An expectation value from energy bounds for a cubic-plus-quartic potential on the line

(a) A particle on the line has H = −d²/dx² + V with V = x⁴/4 − |x|³/2 (ħ²/2m = 1). E₀ is its lowest energy among odd states. Enclose ⟨|x|⟩₀, the average in the eigenstate of energy E₀.
(b) As in (a), with V = x⁴/2 − |x|³/2.
(c) As in (a), with V = 2x⁴ − |x|³/2.

Bounds are rounded outwards (lower ones down, upper ones up). Gaps and percentages come from the rounded numbers as printed.

(a) Writing ψ = xf(|x|) makes f a radial function in 3 dimensions, with ∇²f = f″ + 2f′/x and weight x². Below, x stands for |x|.

If H + λO ≥ e, then E₀ + λ⟨O⟩₀ ≥ e. With an upper bound on E₀, each sign of λ bounds ⟨O⟩₀ from one side. Here O = x. The state f = e^(−a²x²/2) has ⟨xⁿ⁺²⟩/⟨xⁿ⟩ = (n + 3)/(2a²) and ⟨x⟩ = 2/(√π·a), and kinetic energy 3a²/2. So ⟨H⟩ = 3a²/2 + 15/(16a⁴) − 2/(√π·a³), which has a minimum near a = 0.826, and a = 4/5 gives E₀ ≤ 24/25 + 9375/4096 − 125/(32√π) < 1.05. That decimal is used below.

For real W(x), integrating ‖f′ + Wf‖² by parts gives H = A†A + U, with A = d/dx + W and U = V + div W − W², where div W = W′ + 2W/x (it is enough to treat f that vanish near x = 0). As A†A ≥ 0, H ≥ inf U, and a number lies under U if the difference can be written with no negative term.

With λ = 2, V becomes x⁴/4 − x³/2 + 2x. For W = 3x/4 + 1/8,
  div W = 9/4 + 1/(4x) and W² = 9x²/16 + 3x/16 + 1/64
  U = x⁴/4 − x³/2 − 9x²/16 + 29x/16 + 143/64 + 1/(4x)
  x(U − 219/64) = x⁵/4 − x⁴/2 − 9x³/16 + 29x²/16 − 19x/16 + 1/4 = (x − 3/2)²[(x − 1/2)²(x/4 + 4/9) + x²/18 + x/432] + x³/216 ≥ 0
so H + 2O ≥ 219/64 > 3.421. Hence ⟨O⟩₀ ≥ (219/64 − 1.05)/2 = 759/640 > 1.185.

With λ = −1, V becomes x⁴/4 − x³/2 − x. For W = 3x²/8 − x/4,
  div W = 3x/2 − 3/4 and W² = 9x⁴/64 − 3x³/16 + x²/16
  U = 7x⁴/64 − 5x³/16 − x²/16 + x/2 − 3/4
  U + 3/4 = 7x⁴/64 − 5x³/16 − x²/16 + x/2 = x(x − 2)²(7x/64 + 1/8) ≥ 0
so H − O ≥ −3/4 = −0.75. Hence ⟨O⟩₀ ≤ (−3/4 − 1.05)/(−1) = 9/5 = 1.8.

So 1.185 ≤ ⟨|x|⟩₀ ≤ 1.800, a gap of 115% of the observable's standard deviation (0.537). Numerically (uncertified) ⟨|x|⟩₀ ≈ 1.4591. On the same scale the lower bound misses it by 51%, and the upper by 63%.

(b) The state f = e^(−a²x²/2) has ⟨xⁿ⁺²⟩/⟨xⁿ⟩ = (n + 3)/(2a²) and ⟨x⟩ = 2/(√π·a), and kinetic energy 3a²/2. So ⟨H⟩ = 3a²/2 + 15/(8a⁴) − 2/(√π·a³), which has a minimum near a = 1.05, and a = 1 gives E₀ ≤ 3/2 + 15/8 − 2/√π = 27/8 − 2/√π < 2.247. That decimal is used below.

With λ = 2, V becomes x⁴/2 − x³/2 + 2x. For W = 7x²/25 + 19x/25 + 1/5,
  div W = 28x/25 + 57/25 + 2/(5x) and W² = 49x⁴/625 + 266x³/625 + 431x²/625 + 38x/125 + 1/25
  U = 527x⁴/1250 − 1157x³/1250 − 431x²/625 + 352x/125 + 56/25 + 2/(5x)
  x(U − 8351/2000) = 527x⁵/1250 − 1157x⁴/1250 − 431x³/625 + 352x²/125 − 3871x/2000 + 2/5 = (x − 3/2)²[(x − 1/2)²(527x/1250 + 16563/25750) + (7569/64375)(x − 245/696)²] + (1/64)(x − 521/1250)² + 2103/781250 ≥ 0
so H + 2O ≥ 8351/2000 > 4.175. Hence ⟨O⟩₀ ≥ (8351/2000 − 2.247)/2 = 3857/4000 > 0.964.

With λ = −2, V becomes x⁴/2 − x³/2 − 2x. For W = 17x²/30 − x/10,
  div W = 34x/15 − 3/10 and W² = 289x⁴/900 − 17x³/150 + x²/100
  U = 161x⁴/900 − 29x³/75 − x²/100 + 4x/15 − 3/10
  U + 27/80 = x(x − 3/2)²(161x/900 + 3/20) + (3/80)(x − 1)² + x/240 ≥ 0
so H − 2O ≥ −27/80 > −0.338. Hence ⟨O⟩₀ ≤ (−27/80 − 2.247)/(−2) = 5169/4000 < 1.293.

So 0.964 ≤ ⟨|x|⟩₀ ≤ 1.293, a gap of 76% of the observable's standard deviation (0.432). Numerically (uncertified) ⟨|x|⟩₀ ≈ 1.1171. On the same scale the lower bound misses it by 35%, and the upper by 41%.

(c) The state f = e^(−a²x²/2) has ⟨xⁿ⁺²⟩/⟨xⁿ⟩ = (n + 3)/(2a²) and ⟨x⟩ = 2/(√π·a), and kinetic energy 3a²/2. So ⟨H⟩ = 3a²/2 + 15/(2a⁴) − 2/(√π·a³), which has a minimum near a = 1.43, and a = 7/5 gives E₀ ≤ 147/50 + 9375/4802 − 250/(343√π) < 4.482. That decimal is used below.

With λ = 5, V becomes 2x⁴ − x³/2 + 5x. For W = 23x/10 + 1/(50x),
  div W = 69/10 + 1/(50x²) and W² = 529x²/100 + 23/250 + 1/(2500x²)
  U = 2x⁴ − x³/2 − 529x²/100 + 5x + 851/125 + 49/(2500x²)
  x²(U − 319/40) = 2x⁶ − x⁵/2 − 529x⁴/100 + 5x³ − 1167x²/1000 + 49/2500 = (x − 9/10)²[(x − 1/4)²(2x² + 72128x/18225 + 784/2025) + 5189x³/36450 + 50537x²/437400] + 4619x⁴/218700 + 2341x³/729000 ≥ 0
so H + 5O ≥ 319/40 = 7.975. Hence ⟨O⟩₀ ≥ (319/40 − 4.482)/5 = 3493/5000 > 0.698.

With λ = −5, V becomes 2x⁴ − x³/2 − 5x. For W = 13x²/10,
  div W = 26x/5 and W² = 169x⁴/100
  U = 31x⁴/100 − x³/2 + x/5
  U = (31/100)x²(x − 9/8)² + (79/400)x(x − 1)² + 17x²/6400 + x/400 ≥ 0
so H − 5O ≥ 0. Hence ⟨O⟩₀ ≤ (−4.482)/(−5) = 2241/2500 < 0.897.

So 0.698 ≤ ⟨|x|⟩₀ ≤ 0.897, a gap of 62% of the observable's standard deviation (0.320). Numerically (uncertified) ⟨|x|⟩₀ ≈ 0.8122. On the same scale the lower bound misses it by 36%, and the upper by 27%.